Laser alignment of 3-bromothietane at 20 GW/cm²

Treat 3-bromothietane (SMILES BrC1CSC1), in one puckered conformation, as a rigid rotor with polarizabilities 15.73, 10.59 and 9.39 Å³ along its principal axes of inertia a, b and c (B3LYP/def2-SVPD), in a linearly polarized, nonresonant laser. With no angular momentum about the polarization, a state is a function of the polarization's direction n = (x, y, z) in that frame. In GHz, with L = −i n×∇ on the unit sphere, rounded rotational constants, a coupling of 0.3163 per Å³·GW/cm² and an isotropic shift dropped,

H = 9.56 L_x² + 1.08 L_y² + L_z² − 40.1x² − 7.6y².

Ignoring nuclear spin, bound the ground level E, the distance δ to the lowest level that is odd under n → −n, and the alignment ⟨x²⟩. All claims are about this model, not about experiment.

Bounds, including derived ones, are rounded outwards (lower ones down, upper ones up). Percentages come from the printed numbers.

Write X = x², Y = y² and Z = z², so that X + Y + Z = 1. Since ‖(iL_x − w·yz)ψ‖² ≥ 0, L_x² ≥ w(Z − Y) − w²YZ for any real w, and cyclically for the other axes. The choices w = (−0.18, 5.42, −5.24) give

9.56 L_x² ≥ −1.7208(Z − Y) − 0.309744YZ,
1.08 L_y² ≥ 5.8536(X − Z) − 31.726512ZX,
1 L_z² ≥ −5.24(Y − X) − 27.4576XY,

so H ≥ U ≈ −29.0064X − 11.1192Y − 7.5744Z − 0.3097YZ − 31.7265ZX − 27.4576XY. A quadratic on a triangle is lowest at a corner, or at a stationary point of an edge or of the inside. The corners give −29.0064, −11.1192 and −7.5744, and the stationary points −29.8415 at (0.838, 0, 0.162), −29.8403 at (0.826, 0.174, 0) and −29.8421 at (0.833, 0.065, 0.102). Hence E ≥ −29.843, where the potential alone gives −40.1.

The table shows what each square is worth, with the other w's optimized again. If the w's add to zero, U is the local energy of the exponential of a quadratic form, as in Barta's method. Slack is the distance to the best upper bound below, −28.912512865, relative to the zero-point energy 11.2.

choice | bound | slack
all three free | −29.843 | 8.3%
sum zero: (−0.18, 5.4, −5.22) | −29.843 | 8.3%
without 9.56 L_x² | −29.856 | 8.4%
without 1.08 L_y² | −33.08 | 37%
without 1 L_z² | −32.56 | 33%

Here the third free parameter gains almost nothing over Barta's form.

From above, |x|⁴ has ⟨x²⟩ = 9/11 and energy 2.08·16/7 − 40.1·9/11 − 7.6/11, so E ≤ −28.745, too high by 1.5% of the zero-point energy. To converge, keep the spherical harmonics of one parity up to degree J (Ritz's upper bound), and among the rest replace the potential by −40.1. That lowers H and leaves only degree J + 2 coupled, while higher degrees lie above 1(J + 4)(J + 5) − 40.1.

J (even, odd) | E | odd level | δ | time
0, 1 | [−39, −15] | [−36, −23] | [−21, 16] | 10 ms
2, 3 | [−31.4, −27.0] | [−29.39, −28.38] | [−2.4, 3.1] | 10 ms
4, 5 | [−28.98, −28.79] | [−28.913, −28.886] | [−0.13, 0.10] | 10 ms
6, 7 | [−28.9132, −28.9100] | [−28.90542, −28.90511] | [0.0045, 0.0081] | 20 ms
8, 9 | [−28.912517, −28.912491] | [−28.9053649, −28.9053631] | [0.007126, 0.007154] | 30 ms
10, 11 | [−28.912512878, −28.912512779] | [−28.905364667, −28.905364659] | [0.00714811, 0.00714822] | 40 ms
12, 13 | [−28.912512867, −28.912512865] | [−28.905364667, −28.905364664] | [0.00714819, 0.00714821] | 60 ms

This passes the three squares at J = 4. Without the laser δ would be 2.08, so it is now 0.0034 of that. E is concave in the coefficient 40.1 of −x², with slope −⟨x²⟩. It is at least −28.58107 at 39.7 and −29.24436 at 40.5, and at most −28.91251 midway. So (−28.58107 + 28.91251)/0.4 ≤ ⟨x²⟩ ≤ (−28.91251 + 29.24436)/0.4, and the a axis of 3-bromothietane has 0.8286 ≤ ⟨x²⟩ ≤ 0.8297. The last Ritz state has means (0.829, 0.087, 0.084) for (X, Y, Z), uncertified.

Gaps and ratios use the printed bounds unless stated. Intermediate decimals and uncertified values are each rounded from full precision.